Bounds on the charge gap of a C₁₂H₁₂ non-Kekulé diradical with one heptagon in the Pariser–Parr–Pople model

The molecule is C₁₂H₁₂, with the SMILES [CH2]C(=C)C1=CC=C([CH2])C(=C)C=C1. Its 12 carbons, numbered in that order, have one π orbital each, and the 12 bonds are 1–2–3, 4–5–6–7–8, 9–10, 11–12, 2–4, 4–12, 7–9 and 9–11. The Hamiltonian is H = −t Σ hᵢⱼ + U Σ nᵢ↑nᵢ↓ + Σ Vᵢⱼ(nᵢ − 1)(nⱼ − 1), where hᵢⱼ = Σσ (c†ᵢσ cⱼσ + h.c.) hops along a bond. Here t = 2.4 eV and U = 8 eV. The geometry is idealized as flat, with bonds of 1.4 Å, regular rings, radial bonds from the rings and 120° angles in the chains; 1–2–4–5 is trans. The last sum has each pair of atoms once. At r Å apart, Vᵢⱼ is the screened form U/(2√(1 + 0.6117r²)) rounded to 0.01 eV, which at the shortest distances gives 2.70 eV at 1.40 Å, 1.90 eV at 2.37 Å and 1.87 eV at 2.42 Å.

E(N) is the lowest energy of this finite lattice model with N π electrons and any spin. We bound Δ = E(13) + E(11) − 2E(12), the model's ionization energy less its electron affinity.

Bounds are rounded outwards (lower ones down, upper ones up). Differences and percentages come from the printed numbers.

The Hückel levels are −5.4284, −4.5261, −3.2536, −2.7251, −1.1454, 0 (twice), 1.7703, 1.8499, 3.3241, 5.0287 and 5.1057 eV, so 12 free electrons leave an open shell, with two in the two orbitals at 0 eV. The interaction alone is least for occupations such as 111111111110, 111111111111 and 211111111111, with 11, 12 and 13 electrons.

energy | N = 11 | N = 12 | N = 13 | second difference
free electrons | −34.1572 | −34.1572 | −34.1572 | 0.0000
least interaction energy | 0 | 0 | 8 | 8
best determinant found (upper bounds) | −22.025 | −19.562 | −13.682 | 3.417
Lanczos vector (upper bounds) | −23.993 | −21.609 | −15.910 | 3.315

The Lanczos vectors have spins 1/2, 1 and 1/2. To prove Δ > 0, lower bounds on E(11) and E(13) must add up to more than 2×(−21.609) = −43.218 eV. For each N we minimize ⟨H⟩ over moments for which ⟨A†B⟩ is a positive semidefinite matrix and ⟨A†(Σnᵢ − N)⟩ = 0, averaging over the symmetry (1↔3, 5↔12, 6↔11, 7↔9, 8↔10), and verify the dual solution in interval arithmetic. For N = 11 and 13 every multiplet has a member with total Sᶻ = ½, so that is fixed too. Rung 0 draws A and B from 1, cᵢσ, nᵢ, nᵢ↑nᵢ↓, cᵢ↑cᵢ↓ and the spins Sᵢ, and each later rung adds a family, all together with adjoints, spin-rotated images and i ↔ j.

rung | added | most moments | seconds | E(11) ≥ | E(12) ≥ | E(13) ≥ | Δ ≥ | Δ ≤
0 | – | 474 | 0.6 | −34.698 | −34.127 | −26.689 | −18.169 | 28.351
1 | nᵢ↓cᵢ↑ on the 12 atoms | 680 | 0.8 | −27.102 | −24.676 | −18.984 | −2.868 | 9.449
2 | c†ᵢσ cⱼσ′ and cᵢσ cⱼσ′ on the 12 bonds | 1818 | 12 | −25.954 | −23.639 | −17.860 | −0.596 | 7.375
3 | Sᶻᵢcⱼ↑ + S⁻ᵢcⱼ↓ on the 12 bonds | 2508 | 22 | −25.120 | −22.593 | −17.054 | 1.044 | 5.283
4 | nᵢcⱼ↑ on the 12 bonds | 3628 | 64 | −24.978 | −22.475 | −16.904 | 1.336 | 5.047

Rung 3 is the first to prove Δ > 0. By the last, 12 electrons are favoured over both 11 and 13 for every chemical potential between −21.609 + 24.978 = 3.369 and −16.904 + 21.609 = 4.705 eV. The last brackets on the three energies are 0.985, 0.866 and 0.994 eV wide, which makes that on Δ 3.711 eV wide, or 112% of the trial states' |Δ|.

Rung 3 gives these bounds when it is told less about the sector.

rung 3 with | E(11) ≥ | E(12) ≥ | E(13) ≥ | Δ ≥ | Δ ≤
no condition on Sᶻ | −25.188 | −22.593 | −17.146 | 0.884 | 5.283
only ⟨Σnᵢ⟩ = N | −25.189 | −22.593 | −17.147 | 0.882 | 5.283

These are some of the last rung's uncertified moments, with the symmetry-averaged trial states' in brackets.

moment | N = 11 | N = 12 | N = 13
⟨n₁⟩ | 0.922 (0.945) | 1.001 (1.000) | 1.088 (1.054)
⟨n₂⟩ | 0.953 (0.985) | 1.002 (1.001) | 1.055 (1.020)
⟨n₄⟩ | 0.888 (0.814) | 0.990 (0.997) | 1.097 (1.172)
⟨n₅⟩ | 0.923 (0.933) | 0.998 (0.997) | 1.066 (1.051)
⟨n₆⟩ | 0.887 (0.839) | 0.989 (0.993) | 1.095 (1.128)
⟨n₇⟩ | 0.945 (0.968) | 1.004 (1.001) | 1.051 (1.031)
⟨n₈⟩ | 0.903 (0.915) | 1.012 (1.011) | 1.124 (1.140)
Σ⟨nᵢ↑nᵢ↓⟩ | 1.291 (1.457) | 1.655 (1.750) | 2.306 (2.469)

For the plain Hubbard model on the same graph, in units of t, rung 3 gives:

model | E(11) | E(12) | E(13) | Δ ≥ | trial Δ | Δ ≤
Hubbard, U = 1t | [−12.163, −12.051] | [−11.786, −11.646] | [−11.141, −11.037] | −0.012 | 0.204 | 0.484
Hubbard, U = 2t | [−10.594, −10.311] | [−9.809, −9.522] | [−8.552, −8.279] | −0.102 | 0.454 | 1.028
Hubbard, U = 4t | [−8.482, −7.889] | [−7.020, −6.553] | [−4.437, −3.844] | 0.187 | 1.373 | 2.307